Building the Kantorovich potential of five electrons on 10 sites of a simple cubic lattice

A finite lattice model has five electrons, at most one per site. The sites are A (1,0,0), B (2,0,0), C (0,1,0), D (1,1,0), E (2,1,0), F (0,2,0), G (0,1,1), H (1,1,1), J (2,1,1), K (2,2,1). The screened pair energy 100 exp(−r/3)/r is rounded to w = 72, 44, 32, 26, 21, 18, 14 at squared distances r² = 1, 2, 3, 4, 5, 6, 8. The mean occupations are ρ = A 0.5, B 0.3, C 0.5, D 0.9, E 0.5, F 0.3, G 0.4, H 0.9, J 0.4, K 0.3. A plan is a mixture of configurations (lists of occupied sites) with these means, and V is the least mean repulsion of any plan. No quantum state with these occupations has less.

The pair energies are
   B  C  D  E  F  G  H  J  K
A 72 44 72 44 21 32 44 32 18
B    21 44 72 14 18 32 44 21
C       72 26 72 72 44 21 18
D          72 44 44 72 44 32
E             21 21 44 72 44
F                44 32 18 21
G                   72 26 21
H                      72 44
J                         72

Given any potential u on the sites, call a configuration's repulsion minus its sum of u its net energy. If c is the lowest of the 252 net energies, averaging gives V ≥ c + Σ u_i ρ_i. Start from the Hartree potential Σ_{j≠i} w_ij ρ_j, rounded: u = A 207, B 186, C 210, D 244, E 218, F 161, G 202, H 221, J 218, K 158. The lowest is AEFGJ, with c = 331 − 207 − 218 − 161 − 202 − 218 = −675, so V ≥ −675 + 1055.5 = 380.5.

If every lowest configuration has at most k electrons in a set S, but ρ(S) > k, raising u on S by δ gains δ(ρ(S) − k), until a fuller configuration ties. Each step scans many sets for an S with a large gain. It lists the configurations that are lowest, then one that ties with them soonest and its present net energy. A site written twice counts double, and is raised by 2δ.
1. S = DEH has ρ = 2.3 but gets 1 from AEFGJ. ACEHK has 2 there, at 370 − 207 − 210 − 218 − 221 − 158 = −644, so δ = 31. Now u = (207, 186, 210, 275, 249, 161, 202, 252, 218, 158), c = −706, V ≥ 420.8.
2. S = DH has ρ = 1.8 but gets at most 1 from ACEHK, AEFGJ. BCDHK has 2 there, at 400 − 186 − 210 − 275 − 252 − 158 = −681, so δ = 25. Now u = (207, 186, 210, 300, 249, 161, 202, 277, 218, 158), c = −731, V ≥ 440.8.
3. S = ACDG has ρ = 2.3 but gets 2 from ACEHK, BCDHK. ADEGH has 3 there, at 517 − 207 − 300 − 249 − 202 − 277 = −718, so δ = 13. Now u = (220, 186, 223, 313, 249, 161, 215, 277, 218, 158), c = −757, V ≥ 444.7.
4. S = CFGHJ has ρ = 2.5 but gets 2 from ACEHK, ADEGH, BCDHK. BDFGJ has 3 there, at 340 − 186 − 313 − 161 − 215 − 218 = −753, so δ = 4. Now u = (220, 186, 227, 313, 249, 165, 219, 281, 222, 158), c = −765, V ≥ 446.7.
5. S = ACDFHJ has ρ = 3.5 but gets 3 from ACEHK, ADEGH, BCDHK, BDFGJ. BCDHJ has 4 there, at 466 − 186 − 227 − 313 − 281 − 222 = −763, so δ = 2. Now u = (222, 186, 229, 315, 249, 167, 219, 283, 224, 158), c = −771, V ≥ 447.7.
6. S = CDEFGHJK has ρ = 4.2 but gets 4 from ACEHK, ADEGH, BCDHJ, BCDHK, BDFGJ. DEFGJ has 5 there, at 406 − 315 − 249 − 167 − 219 − 224 = −768, so δ = 3. Now u = (222, 186, 232, 318, 252, 170, 222, 286, 227, 161), c = −783, V ≥ 448.3.
7. S = ADFHJK has ρ = 3.3 but gets 3 from ACEHK, ADEGH, BCDHJ, BCDHK, BDFGJ, DEFGJ. ADEFH has 4 there, at 466 − 222 − 318 − 252 − 170 − 286 = −782, so δ = 1. Now u = (223, 186, 232, 319, 252, 171, 222, 287, 228, 162), c = −786, V ≥ 448.6.
8. S = CFGH has ρ = 2.1 but gets 2 from ACEHK, ADEFH, ADEGH, ADFGJ, BCDHJ, BCDHK, BDFGJ, DEFGJ. DEFGH has 3 there, at 466 − 319 − 252 − 171 − 222 − 287 = −785, so δ = 1. Now u = (223, 186, 233, 319, 252, 172, 223, 288, 228, 162), c = −788, V ≥ 448.7.
9. S = ACDFGHHJK has ρ = 5.1 but gets at most 5 from ACEHK, ADEFH, ADEGH, ADFGJ, BCDHJ, BCDHK, BDFGJ, DEFGH, DEFGJ. ADFHJ has 6 there, at 451 − 223 − 319 − 172 − 288 − 228 = −779, so δ = 9. Now u = (232, 186, 242, 328, 252, 181, 232, 306, 237, 171), c = −833, V ≥ 449.6.
10. S = DEJK has ρ = 2.1 but gets 2 from ACEHK, ADEFH, ADEGH, ADFGJ, ADFHJ, BCDHJ, BCDHK, DEFGH. CDEHK has 3 there, at 468 − 242 − 328 − 252 − 306 − 171 = −831, so δ = 2. Now u = (232, 186, 242, 330, 254, 181, 232, 306, 239, 173), c = −837, V ≥ 449.8.

The lowest configurations can now be mixed into ρ, and such a plan attains the bound:
probability | configuration | repulsion | sum of u
0.2 | ADEGH | 72 + 44 + 32 + 44 + 72 + 44 + 72 + 21 + 44 + 72 = 517 | 1354
0.2 | BCDHJ | 21 + 44 + 32 + 44 + 72 + 44 + 21 + 72 + 44 + 72 = 466 | 1303
0.1 | ACEHK | 44 + 44 + 44 + 18 + 26 + 44 + 18 + 44 + 44 + 44 = 370 | 1207
0.1 | ADFGJ | 72 + 21 + 32 + 32 + 44 + 44 + 44 + 44 + 18 + 26 = 377 | 1214
0.1 | ADFHJ | 72 + 21 + 44 + 32 + 44 + 72 + 44 + 32 + 18 + 72 = 451 | 1288
0.1 | BCDHK | 21 + 44 + 32 + 21 + 72 + 44 + 18 + 72 + 32 + 44 = 400 | 1237
0.1 | CDEHK | 72 + 26 + 44 + 18 + 72 + 72 + 32 + 44 + 44 + 44 = 468 | 1305
0.1 | DEFGH | 72 + 44 + 44 + 72 + 21 + 21 + 44 + 44 + 32 + 72 = 466 | 1303
Hence V = 0.2·517 + 0.2·466 + 0.1·370 + 0.1·377 + 0.1·451 + 0.1·400 + 0.1·468 + 0.1·466 = 449.8, which is 77.79 below the mean field, Σ_{i<j} w_ij ρ_i ρ_j = 527.59. Relative to that 77.79, the gap was 89% initially, 12% after step 2, 2.7% after step 5, 1.4% after step 8 and 0.26% after step 9.

Since c doesn't depend on ρ, the same u is a tangent bound for every other density:
charge moved | tangent bound | exact | an optimal plan
0.1 from A to J | 449.8 + 0.1·7 = 450.5 | 451.3 | 0.3 BCDHJ + 0.1 ACEHK + 0.1 ADEGH + 0.1 ADFGJ + 0.1 ADFHJ + 0.1 CDEHK + 0.1 DEFGH + 0.1 DEGHK
0.2 from H to A | 449.8 − 0.2·74 = 435 | 436.6 | 0.2 ADFGJ + 0.2 BCDHK + 0.1 ACDEH + 0.1 ACEHK + 0.1 ADEFH + 0.1 ADEGH + 0.1 ADEGJ + 0.1 BCDHJ
0.2 from K to A | 449.8 + 0.2·59 = 461.6 | 463.5 | 0.2 ADEGH + 0.2 BCDHJ + 0.1 ACDEH + 0.1 ACDHJ + 0.1 ADEFH + 0.1 ADFGJ + 0.1 AEFGH + 0.1 BCDHK
0.6 from D to B | 449.8 − 0.6·144 = 363.4 | 400.5 | 0.2 ABCHJ + 0.1 ABCEH + 0.1 ABEFH + 0.1 ACEHK + 0.1 BCEHK + 0.1 BDFGJ + 0.1 BDGHJ + 0.1 BDGHK + 0.1 BEFGH